The transverse-field Ising model on a pair of 5-rings joined by one bond, at Γ = 1

With Pauli matrices on 10 sites, H = C − Γ Σ Xᵢ and C = Σ J ZᵢZⱼ over 11 bonds:
J = 1 on 3–4, 8–9
J = −1 on 1–2, 1–5, 1–6, 2–3, 4–5, 6–7, 6–10, 7–8, 9–10
Bound the lowest energy E₀.

Bounds are rounded outwards (lower ones down, upper ones up), and the values g(b) are rounded down before they are summed. Errors come from the printed bounds.

C is least, −7, in 50 configurations, such as all up, which frustrates 3–4, 8–9. So −7 − 10×1 = −17 ≤ E₀ ≤ −10, the energy with every X = 1. Give each site half of its bonds' energy, of size at most ½Σ|J|. Xᵢ anticommutes with that, so E₀ ≥ −8×√(1² + 1²) − 2×√(1² + 1.5²) ≥ −14.920. That ignores frustration. Sharing out only 0.75C, and bounding the rest by C's minimum, E₀ ≥ −0.25×7 − 8×√(1² + 0.75²) − 2×√(1² + 1.125²) ≥ −14.761.

No off-diagonal element is positive, so E₀ ≥ min Hψ/ψ over configurations, for any ψ > 0 (Barta). Take ψ = r^(C/2) with r = 0.671. If flipping site i raises C by 2bᵢ, then Hψ/ψ = Σ g(bᵢ) with g(b) = −b/2 − 0.671ᵇ, which is at least −1.803 at b = 3, −1.451 at 2, −1.171 at 1, −1 at 0, −0.991 at −1, −1.222 at −2, −1.811 at −3. The worst configuration at each value of C:
C | configurations | down spins of the worst | Hψ/ψ
−7 | 50 | {} | 2g(3) + 4g(2) + 4g(0) ≥ −13.41
−5 | 50 | {1,2,3,7,8} | 6g(2) + 2g(0) + 2g(−1) ≥ −12.688
−3 | 200 | {3,4} | 2g(3) + 2g(2) + 4g(0) + 2g(−2) ≥ −12.952
−1 | 200 | {2,3,6,8} | 4g(2) + 3g(0) + g(−1) + g(−2) + g(−3) ≥ −12.828
1 | 220 | {2,5} | g(3) + 2g(2) + 2g(0) + g(−1) + 4g(−2) ≥ −12.584
3 | 220 | {1,3,4,7,8} | 3g(2) + g(0) + g(−1) + 4g(−2) + g(−3) ≥ −13.043
5 | 40 | {2,5,8,9} | g(3) + 2g(0) + g(−1) + 6g(−2) ≥ −12.126
7 | 40 | {2,5,6,8} | g(2) + 2g(0) + 5g(−2) + 2g(−3) ≥ −13.183
9 | 2 | {1,3,4,6,8,9} | 2g(−1) + 8g(−2) ≥ −11.758
11 | 2 | {2,5,6,8,9} | 8g(−2) + 2g(−3) ≥ −13.398
So Barta's bound is E₀ ≥ −13.41.

The eigenvector certifies −12.64747 ≤ E₀ ≤ −12.64746. It has mean X ≈ 0.77, and weight ≈ 0.53 on the 50 minima of C. Optimized Barta and Rayleigh bounds, with sizes counted after symmetry, and errors from that upper end relative to the 2.64746 that it gains below −10:
  log ψ ∝ C (1 parameter): −13.404 (29%) and −12.568 (3.0%)
  a weight per bond (4 parameters): −13.320 (25%) and −12.577 (2.7%)
  + ZᵢZⱼ at distance 2 (8 parameters): −12.880 (8.8%) and −12.637 (0.40%)
  + all ZᵢZⱼ (12 parameters): −12.803 (5.9%) and −12.6436 (0.15%)
  + any function of each bᵢ (13 parameters): −12.748 (3.8%) and −12.6456 (0.070%)
Minimizing ⟨H⟩ subject only to ⟨O†O⟩ ≥ 0 needs no enumeration. It gives −13.010 (14%; 39 moments) with O spanned by 1 and single Paulis, −13.010 (14%; 69 moments) with bond ZZ too and −12.717 (2.6%; 324 moments, 0.1 s) with all bond strings.

The two simple lower bounds at other fields, each retuned, with wC shared out among the sites and the rest bounded by C's minimum:
Γ | w | anticommutation ≥ | r | Barta ≥ | E₀ ≤
0.25 | 0.2 | −8.95 | 0.42 | −8.22 | −7.99
3 | 1 | −32.01 | 0.8544 | −31.51 | −30.92
10 | 1 | −100.63 | 0.9519 | −100.50 | −100.27